A Delsarte–Yudin test of the axes through a cyclic code of length 24 and dimension 7 over GF(2) as a ground state of 1/(r² + 2) on ℝP²³

N = 64 undirected axes in ℝ²⁴ act as classical particles. Two at an angle θ have the distance r = sin θ. The energy E sums 1/(r² + 2) over all 2016 pairs, and E₀ is its minimum. The candidate is the axes through the sequences of length 24 over GF(2) that obey the linear recurrence with characteristic polynomial z⁷ + z⁴ + z³ + 1, with each symbol replaced by ±1 and the whole vector normalized.

Bounds are rounded outwards (lower ones down, upper ones up). Unlike other decimals, differences from a bound (also as percentages) use its printed value, and shares of the slack are rounded so that they add up.

Words that differ in w places have the inner product 1 − (1/12)w. The code is linear, and listing it gives each word's partners as 4 at w = 6, 3 at w = 8, 12 at w = 10, 88 at w = 12, 12 at w = 14, 3 at w = 16, 4 at w = 18, 1 at w = 24. Opposite points share an axis, so the counts at ± each inner product are added and halved.

With t = cos²θ, a pair has f(t) = 1/(3 − t). The zonal polynomials of ℝP²³ are P₁ = (24t − 1)/23, P₂ = (728t² − 156t + 3)/575, P₃ = (1792t³ − 840t² + 84t − 1)/1035, … Decimals are calculated from unrounded values, and then rounded.
t | partners n | f | P₁ | P₂ | P₃
0 | 44 | 1/3 | −1/23 | 3/575 | −1/1035
1/36 | 12 | 36/107 | −1/69 | −5/3726 | 211/301806
1/9 | 3 | 9/26 | 5/69 | −433/46575 | 307/754515
1/4 | 4 | 4/11 | 5/23 | 19/1150 | −1/230
So E/N = ½ Σ n f = 1946017/183612. The candidate's structure factors S_k = 1 + Σ n P_k are S₁ = 0, S₂ = 19432/15525, S₃ = 238856/251505, so it's a 1-design. Any configuration's S_k are sums of squares, and for h = Σ c_k P_k,
2E/N = 64c₀ − h(1) + Σ n (f − h) + Σ_(k≥1) c_k S_k.
A bound needs h ≤ f and c₁, c₂, … ≥ 0.

Interpolating f at its own 0, 1/36, 1/36, 1/9, 1/9, 1/4, 1/4 gives Newton coefficients 1/3, 12/107, 432/11449, 1944/148837, 8748/1934881, 0.0016440757, 0.00059784572, and h = 0.33815254 + 0.11479048 P₁ + 0.034552985 P₂ + 0.0094224054 P₃ + 0.0023542432 P₄ + 0.00052168427 P₅ + (8.0087990×10⁻⁵) P₆. It proves E₀/N ≥ 10.57094, and misses the candidate by (c₂S₂ + c₃S₃ + c₄S₄ + c₅S₅ + c₆S₆)/2 ≈ 0.0276.

With S₁ = 0 the 63 partners have the mean t = 5/189, so Jensen's inequality suggests a tangent nearby. At t = 1/30, f = 30/89 and f′ = 900/7921, so the tangent is h = 5355/15842 + (1725/15842) P₁. The slack f − h = (900/7921)(t − 1/30)²/(3 − t) is nonnegative on [0, 1). Hence E₀/N ≥ (64c₀ − h(1))/2 = (64 × 5355/15842 − 3540/7921)/2, and
10.59335 ≤ E₀/N ≤ 10.59853.

These bounds differ by 0.00518, which is 9.7% of the 0.0533 saved over random positions. Of the slack, 17.9% comes from t = 0, 0.1% from t = 1/36, 6.9% from t = 1/9 and 75.1% from t = 1/4. The candidate is not a ground state: numerical descent reaches a verified E/N ≤ 10.59353, which is below the candidate's E/N by 0.00500, or 97% of the gap. So 10.59335 ≤ E₀/N ≤ 10.59353.